The Hartree–Fock weight in HgCl₂, from energy moments

HgCl₂ is linear, in the order Cl–Hg–Cl along z. It has Cl–Hg = 2.31 Å. Ĥ is the Coulomb Hamiltonian of 12 electrons (42 more are frozen) in 9 orbitals: 7σg² 6σu² 3πu⁴ 3πg⁴ of Hartree–Fock (RHF) in def2-TZVP (whose core potential replaces a further 60 electrons, not counted in the labels), and the span of their 3 most occupied MP2 natural virtuals. Its rounded integrals define a finite-basis problem, not the continuum one. Energies are in mEh, with totals counted from E(RHF) = −1071.621 Eh. The Fock levels are 7σg −511, 6σu −479, 3πu −468, 3πg −446, 8σg 207 and 4πu 461. Percentages are uncertified weights of vectors in excitations i → a of the RHF determinant (only the largest are listed).

ψ is the lowest of 362 ¹Ag states (in D₂h), with energy E₀. Bound w = |⟨Φ|ψ⟩|², for the RHF determinant Φ, from its Lanczos coefficients a_k (diagonal) and b_k, which encode its energy moments, and a sharp floor under the second level. Bounds are rounded outwards. Widths are taken from the printed bounds; other table entries, intermediate steps and diagnostics use unrounded values.

As exceptions, (V/D)², the share of the variance and the share of the slack come from the printed numbers.

The second ¹Ag level (89% 7σg → 8σg), rounded down, is β = 465. A verified Cholesky factorization of Ĥ − β plus a rank-one term proves that only ψ lies below it (this step needs the whole matrix, and is not timed below). So w is Φ's whole weight below 465. These are the heaviest excitations in ψ, each with the norm V and mean energy D of its part of ĤΦ, and the first-order weight (V/D)² (all uncertified):
excitation | coupling V | energy D | (V/D)² | weight in ψ
6σu 3πg → 8σg 4πu | 100 | 1272 | 0.0062 | 0.0047
6σu² → 8σg² | 64 | 927 | 0.0048 | 0.0033
7σg 3πu → 8σg 4πu | 85 | 1303 | 0.0043 | 0.0030
3πu² → 4πu² | 80 | 1497 | 0.0029 | 0.0020
3πg² → 4πu² | 75 | 1439 | 0.0027 | 0.0018

Their V² make up 84% of the variance, b₁² = 199.36². With a₁ = 0, Cantelli's inequality gives w ≥ 465²/(465² + 199.36²) ≈ 0.844. Next, a₂ = 1550.97, so the Ritz values are 775.485 ∓ √(775.485² + 199.36²) = −25.22 and 1576.19. As E₀ is below the first, averaging (Ĥ − 1576.19)² in Φ gives w ≤ (199.36² + 1576.19²)/1601.41² ≈ 0.985 (Gauss). For the other side, the pivots of the Lanczos matrix minus β start from d₁ = −465, with d₂ = 1550.97 − 465 + 199.36²/465 = 1171.4. Closing the chain with a* = β + b₂²/d₂ = 465 + 424.25²/1171.4 = 618.7 makes β an eigenvalue, with the levels −30.5, 465 and 1735.1 (Gauss–Radau) and the lowest eigenvector (1, −0.1529, 0.0999). No spectrum with these moments has less weight below β (Chebyshev–Markov–Stieltjes), so w ≥ 1/(1 + 0.1529² + 0.0999²) ≈ 0.967.

Repeating this for 8 steps (1 ms to find a_k and b_k), the lowest levels also enclose E₀ (Lehmann, Ritz). The last column uses the uncertified w = 0.98141:
k | a_k | b_k | d_k | a* | E₀ ≥ | E₀ ≤ | w ≥ | w ≤ | width/(1 − w)
1 | 0 | 199 | −465 | 380 | −85.5 | 0 | 0.844 | 1 | 8.4
2 | 1551 | 424 | 1171 | 619 | −30.5 | −25.2 | 0.967 | 0.985 | 0.97
3 | 2538 | 1063 | 1919 | 1054 | −27.23 | −26.37 | 0.9789 | 0.9824 | 0.19
4 | 2816 | 1351 | 1762 | 1501 | −26.82 | −26.59 | 0.9806 | 0.9818 | 0.065
5 | 3543 | 1537 | 2042 | 1622 | −26.718 | −26.654 | 0.98118 | 0.98156 | 0.020
6 | 3676 | 1539 | 2054 | 1619 | −26.691 | −26.672 | 0.98134 | 0.98147 | 0.0070
7 | 3329 | 1395 | 1710 | 1603 | −26.6834 | −26.6780 | 0.981395 | 0.981437 | 0.0023
8 | 2676 | 1043 | 1074 | 1478 | −26.6819 | −26.6804 | 0.981407 | 0.981421 | 0.00075

At k = 3, 72% of the slack is in the lower bound, whose spectrum puts 0.0055 at 465. The true second level has 0.00016, and the heaviest excited levels have 0.0014 at 1067 (37% 3πu² → 8σg²), 0.0042 at 1297 (48% 7σg 3πu → 8σg 4πu) and 0.0066 at 1577 (30% 3πu² → 4πu²), uncertified. Lowering β to 219 or 72 would leave w ≥ 0.971 or 0.931. Knowing E₀ = −26.68 would give Eckart's w ≥ 465/491.68 ≈ 0.945, and Gordon's w ≤ 1/(1 + (26.68/199.36)²) ≈ 0.983, and then [0.9795, 0.9817] at k = 2, [0.98108, 0.98148] at k = 3 and [0.98132, 0.98144] at k = 4.